Anharmonic zero-point energy of the dichlorosilyl radical

In dimensionless normal coordinates q ∈ ℝ⁶, without rotational and Coriolis terms, model the dichlorosilyl radical (SMILES Cl[SiH]Cl) by H = Σωᵢ(pᵢ² + qᵢ²)/2 + V₃ + V₄ + 2Σqᵢ⁶, with pᵢ = −i∂ᵢ. In cm⁻¹, ω₁ = 2166 (Si–H stretch), ω₂ = 743 (bend), ω₃ = 653 (bend), ω₄ = 558 (Si–Cl stretch), ω₅ = 499 (Si–Cl stretch) and ω₆ = 176 (bend), and

V₃ = −208q₁³ + 182q₁q₂² + 221q₁q₃² − 25q₂²q₃ − 22q₂²q₅ + 17q₂²q₆ − 28q₂q₃q₄ − 60q₄²q₅ − 14q₅³,
V₄ = 25q₁⁴ − 89q₁²q₂² − 98q₁²q₃² + 9.1q₂⁴ + 23q₂²q₃² + 0.8q₂²q₄² + 0.95q₂²q₅² − 1.5q₂²q₆² + 13q₃⁴ − 0.74q₃²q₅² − 1.6q₃²q₆² + 0.83q₄⁴ + 5.3q₄²q₅² − 1.9q₄²q₆² + 0.29q₅⁴ − 0.73q₅²q₆² + 0.17q₆⁴.

These are the leading terms, rounded, of a fit to B3LYP/def2-TZVPP gradients, and the sextic wall is added by hand. Bound the lowest eigenvalue E. All claims are about this model, not about experiment.

Bounds, including any figure marked "at least", are rounded outwards (lower ones down, upper ones up), and the threshold for t is rounded up. Widths and percentages come from the printed numbers.

The wall is needed. Without it, the potential along q = t(1, 1, 0, 0, 0, 0) is 1454.5t² − 26t³ − 54.9t⁴, negative beyond t = 4.92, so a wave packet moved out there has arbitrarily low energy.

The harmonic ground state has energy 2397.5, plus ¾(25 + 9.1 + 13 + 0.83 + 0.29 + 0.17) + ¼(−89 − 98 + 23 + 0.8 + 0.95 − 1.5 − 0.74 − 1.6 + 5.3 − 1.9 − 0.73) = −4.5625 from V₄ and 22.5 from the wall. So E ≤ 2415.4375. At second order, V₃'s mean slopes lower this by 110.5²/4332 + 12.5²/1306 + 62²/998 + 8.5²/352 = 7.00, and its three-quantum states by 11.66 (4.99 from q₁³). The result, 2396.78, is no bound.

For polynomials Wᵢ(q), ‖(∂ᵢ + Wᵢ)ψ‖² ≥ 0 says that pᵢ² ≥ ∂ᵢWᵢ − Wᵢ². So E ≥ L if the potential plus Σωᵢ(∂ᵢWᵢ − Wᵢ²)/2 − L is a sum of squares. A semidefinite program finds W and Gram matrices of sizes 50 and 34, which are then made exact and checked. The slack is the distance from L to the best upper bound, 2395.48, relative to the 20.0 by which the harmonic state lies above that.

terms in Wᵢ | coefficients | L | slack | time
linear | 24 | 1528.1 | 4340% | 900 ms
linear, and qᵢ², qᵢ³ | 34 | 2033.2 | 1810% | 1.1 s
any quadratic (without qᵢ³) | 92 | 2014.8 | 1900% | 1.2 s
cubic in qᵢ and one other mode | 132 | 2379.0 | 82% | 1.6 s
any cubic | 268 | 2385.5 | 50% | 3.1 s

Ritz's method gives E ≤ 2407.49 with up to 2 quanta (28 states), 2395.72 with up to 4 quanta (210 states), 2395.56 with up to 6 quanta (924 states) and 2395.48 with up to 10 quanta (8008 states).

The last certificate's largest terms are

W₁ ≈ 0.99q₁ − 0.095q₁² + 0.052q₃² − 0.051
W₂ ≈ 1.002q₂ + 0.121q₁q₂ − 0.052q₁²q₂ − 0.027q₂q₃
W₃ ≈ 0.989q₃ + 0.165q₁q₃ − 0.056q₁²q₃ + 0.025q₂²q₃
W₄ ≈ 1.008q₄ − 0.072q₄q₅ − 0.021q₂q₃ + 0.011q₄³
W₅ ≈ 1.008q₅ − 0.082 − 0.036q₄² − 0.026q₅²
W₆ ≈ 1.024q₆ + 0.043 + 0.032q₆³ + 0.019q₂²

To first order, −208q₁³ calls for 3·(−208)/6498 = −0.096 as the coefficient of q₁² in W₁; the optimum has −0.095. The dual program is a relaxation: it minimizes the energy over moments of q that obey just these inequalities. The next table gives the fall in L when one Wᵢ alone is kept linear, and uncertified moments for linear W / cubic W / the best Ritz state.

mode | loss | ⟨q⟩ | ⟨q²⟩ | ⟨q⁴⟩
1 (2166) | 280 | −0.185 / 0.051 / 0.050 | 0.918 / 0.528 / 0.521 | 9.99 / 0.82 / 0.82
2 (743) | 5.8 | 0 | 0.975 / 0.504 / 0.496 | 11.64 / 0.78 / 0.73
3 (653) | 6.4 | 0.055 / 0.019 / 0.018 | 1.052 / 0.499 / 0.493 | 13.52 / 0.77 / 0.71
4 (558) | 1.9 | 0 | 0.561 / 0.493 / 0.487 | 1.46 / 0.73 / 0.70
5 (499) | 5.4 | 0.094 / 0.116 / 0.111 | 0.542 / 0.504 / 0.496 | 1.21 / 0.76 / 0.72
6 (176) | 2.0 | −0.093 / −0.044 / −0.041 | 0.519 / 0.477 / 0.465 | 0.79 / 0.68 / 0.62

Of the first row's slack, the second row (one-mode terms) removes 58%, and the fourth (those and pairs of modes) 98.1%. For this model of the dichlorosilyl radical, 2385.5 ≤ E ≤ 2395.48, a width of 0.42% of E. The harmonic value 2397.5 is too high by at least 2.0, and the second-order one is too high by at least 1.3. With the wall raised from 2, the same methods give [2411, 2433] (width 22) at 6 and [2483, 2528] (width 45) at 20.

Gaps and ratios use the printed bounds unless stated. Intermediate decimals and uncertified values are each rounded from full precision. The final lower bound is the row 'any cubic', and needs its whole certificate, not just the terms printed.